Concavity in a coupling for Rydberg atoms with blockade on a cube

The bonds ⟨ij⟩ are 1–2, 1–4, 1–5, 2–3, 2–6, 3–4, 3–7, 4–8, 5–6, 5–8, 6–7, 7–8. Each atom is 0 or 1 (excited, at energy δ), and bonded atoms are never both excited. Each allowed flip has amplitude −g. Bound the lowest eigenvalue E(δ) over the whole range given, and at its midpoint the ground-state mean O of dH/dδ, which is the number of excited sites.
  (a) g = 2; −2 ≤ δ ≤ 0
  (b) g = 1; −7 ≤ δ ≤ −5
  (c) g = 1; −6 ≤ δ ≤ 0
  (d) g = 1; −9 ≤ δ ≤ −3

Bounds are rounded outwards (lower ones down, upper ones up). Percentages come from the rounded numbers as printed.

(a) No off-diagonal element is positive, so by Perron–Frobenius some ground state is nonnegative and has every symmetry. Up to the site permutations (1 2 3 7 8 5)(4 6), (1 3)(5 7) and (1 6)(4 7), the amplitudes (with their weights) are ψ₁ on 00000000 (1), ψ₂ on 10000000 (8), ψ₃ on 10100000 (12), ψ₄ on 10000010 (4), ψ₅ on 10100100 (8), ψ₆ on 10100101 (2). The weight w counts the configurations that share an amplitude. H is symmetric for the squared norm Σ wψ², and ⟨H⟩ = Σ wψ(Hψ)/Σ wψ². On the amplitudes, H acts as
  (Hψ)₁ = −16ψ₂
  (Hψ)₂ = −2ψ₁ + δψ₂ − 6ψ₃ − 2ψ₄
  (Hψ)₃ = −4ψ₂ + 2δψ₃ − 4ψ₅
  (Hψ)₄ = −4ψ₂ + 2δψ₄
  (Hψ)₅ = −6ψ₃ + 3δψ₅ − 2ψ₆
  (Hψ)₆ = −8ψ₅ + 4δψ₆

For any positive ψ, the lowest level is a weighted average of the entry-by-entry ratios Hψ/ψ, as the overlap of ψ with that nonnegative ground state shows. So the least ratio is a lower bound (Barta). Barta's bound at the two ends:
  at δ = −2, ψ = (14, 11, 14, 5, 21, 33) gives Hψ = (−176, −144, −184, −64, −276, −432) and E ≥ −92/7 ≥ −13.15
  at δ = 0, ψ = (54, 30, 22, 14, 19, 18) gives Hψ = (−480, −268, −196, −120, −168, −152) and E ≥ −134/15 ≥ −8.94
A minimum of linear functions is concave, so in between E lies above the chord through these bounds: E ≥ −8.94 + 2.105δ.

The trial state (14, 9, 9, 4, 10, 12) gives
  E ≤ [−2016 − 6480 − 8208 − 576 − 6240 − 1920 + (648 + 1944 + 128 + 2400 + 1152)δ]/(196 + 648 + 972 + 64 + 800 + 288) = (−25440 + 6272δ)/2968,
so −11.045 ≤ E(−1) ≤ −10.68. The midpoint's ground state is a trial state at both ends, so E(midpoint ± s) ≤ E(midpoint) ± sO. Thus (−8.94 + 10.68) ≤ O ≤ (−10.68 + 13.15), or 1.740 ≤ O ≤ 2.470. Numerically (uncertified) E(−1) ≈ −10.688 and O ≈ 2.109, so the range is 35% of |O|.

(b) Now
  (Hψ)₁ = −8ψ₂
  (Hψ)₂ = −ψ₁ + δψ₂ − 3ψ₃ − ψ₄
  (Hψ)₃ = −2ψ₂ + 2δψ₃ − 2ψ₅
  (Hψ)₄ = −2ψ₂ + 2δψ₄
  (Hψ)₅ = −3ψ₃ + 3δψ₅ − ψ₆
  (Hψ)₆ = −4ψ₅ + 4δψ₆

Barta's bound at the two ends:
  at δ = −7, ψ = (1, 1, 1, 1, 6, 42) gives Hψ = (−8, −12, −28, −16, −171, −1200) and E ≥ −200/7 ≥ −28.58
  at δ = −5, ψ = (1, 1, 2, 1, 9, 46) gives Hψ = (−8, −13, −40, −12, −187, −956) and E ≥ −478/23 ≥ −20.79
The chord gives E ≥ −1.315 + 3.895δ.

The trial state (0, 0, 0, 0, 2, 13) gives
  E ≤ [−208 − 208 + (96 + 1352)δ]/(32 + 338) = (−416 + 1448δ)/370,
so −24.685 ≤ E(−6) ≤ −24.6. The ends then give (−20.79 + 24.6) ≤ O ≤ (−24.6 + 28.58), or 3.810 ≤ O ≤ 3.980. Numerically E(−6) ≈ −24.649 and O ≈ 3.897, so the range is 4.4% of |O|.

(c) Now
  (Hψ)₁ = −8ψ₂
  (Hψ)₂ = −ψ₁ + δψ₂ − 3ψ₃ − ψ₄
  (Hψ)₃ = −2ψ₂ + 2δψ₃ − 2ψ₅
  (Hψ)₄ = −2ψ₂ + 2δψ₄
  (Hψ)₅ = −3ψ₃ + 3δψ₅ − ψ₆
  (Hψ)₆ = −4ψ₅ + 4δψ₆

Barta's bound at the two ends:
  at δ = −6, ψ = (1, 1, 1, 1, 5, 30) gives Hψ = (−8, −11, −24, −14, −123, −740) and E ≥ −74/3 ≥ −24.67
  at δ = 0, ψ = (54, 30, 22, 14, 19, 18) gives Hψ = (−240, −134, −98, −60, −84, −76) and E ≥ −67/15 ≥ −4.47
The chord gives E ≥ −4.474 + 3.366δ, with its left end kept and its slope rounded down.

The trial state (0, 0, 1, 0, 4, 13) gives
  E ≤ [−96 − 512 − 416 + (24 + 384 + 1352)δ]/(12 + 128 + 338) = (−1024 + 1760δ)/478,
so −14.572 ≤ E(−3) ≤ −13.18. The ends then give (−4.47 + 13.18)/3 ≤ O ≤ (−13.18 + 24.67)/3, or 2.903 ≤ O ≤ 3.830. Numerically E(−3) ≈ −13.212 and O ≈ 3.662, so the range is 25% of |O|.

(d) Now
  (Hψ)₁ = −8ψ₂
  (Hψ)₂ = −ψ₁ + δψ₂ − 3ψ₃ − ψ₄
  (Hψ)₃ = −2ψ₂ + 2δψ₃ − 2ψ₅
  (Hψ)₄ = −2ψ₂ + 2δψ₄
  (Hψ)₅ = −3ψ₃ + 3δψ₅ − ψ₆
  (Hψ)₆ = −4ψ₅ + 4δψ₆

Barta's bound at the two ends:
  at δ = −9, ψ = (1, 1, 1, 1, 6, 53) gives Hψ = (−8, −14, −32, −20, −218, −1932) and E ≥ −1932/53 ≥ −36.46
  at δ = −3, ψ = (2, 2, 5, 1, 16, 52) gives Hψ = (−16, −24, −66, −10, −211, −688) and E ≥ −172/13 ≥ −13.24
The chord gives E ≥ −1.63 + 3.87δ.

The trial state (0, 0, 0, 0, 2, 13) gives
  E ≤ [−208 − 208 + (96 + 1352)δ]/(32 + 338) = (−416 + 1448δ)/370,
so −24.850 ≤ E(−6) ≤ −24.6. The ends then give (−13.24 + 24.6)/3 ≤ O ≤ (−24.6 + 36.46)/3, or 3.786 ≤ O ≤ 3.954. Numerically E(−6) ≈ −24.649 and O ≈ 3.897, so the range is 4.3% of |O|.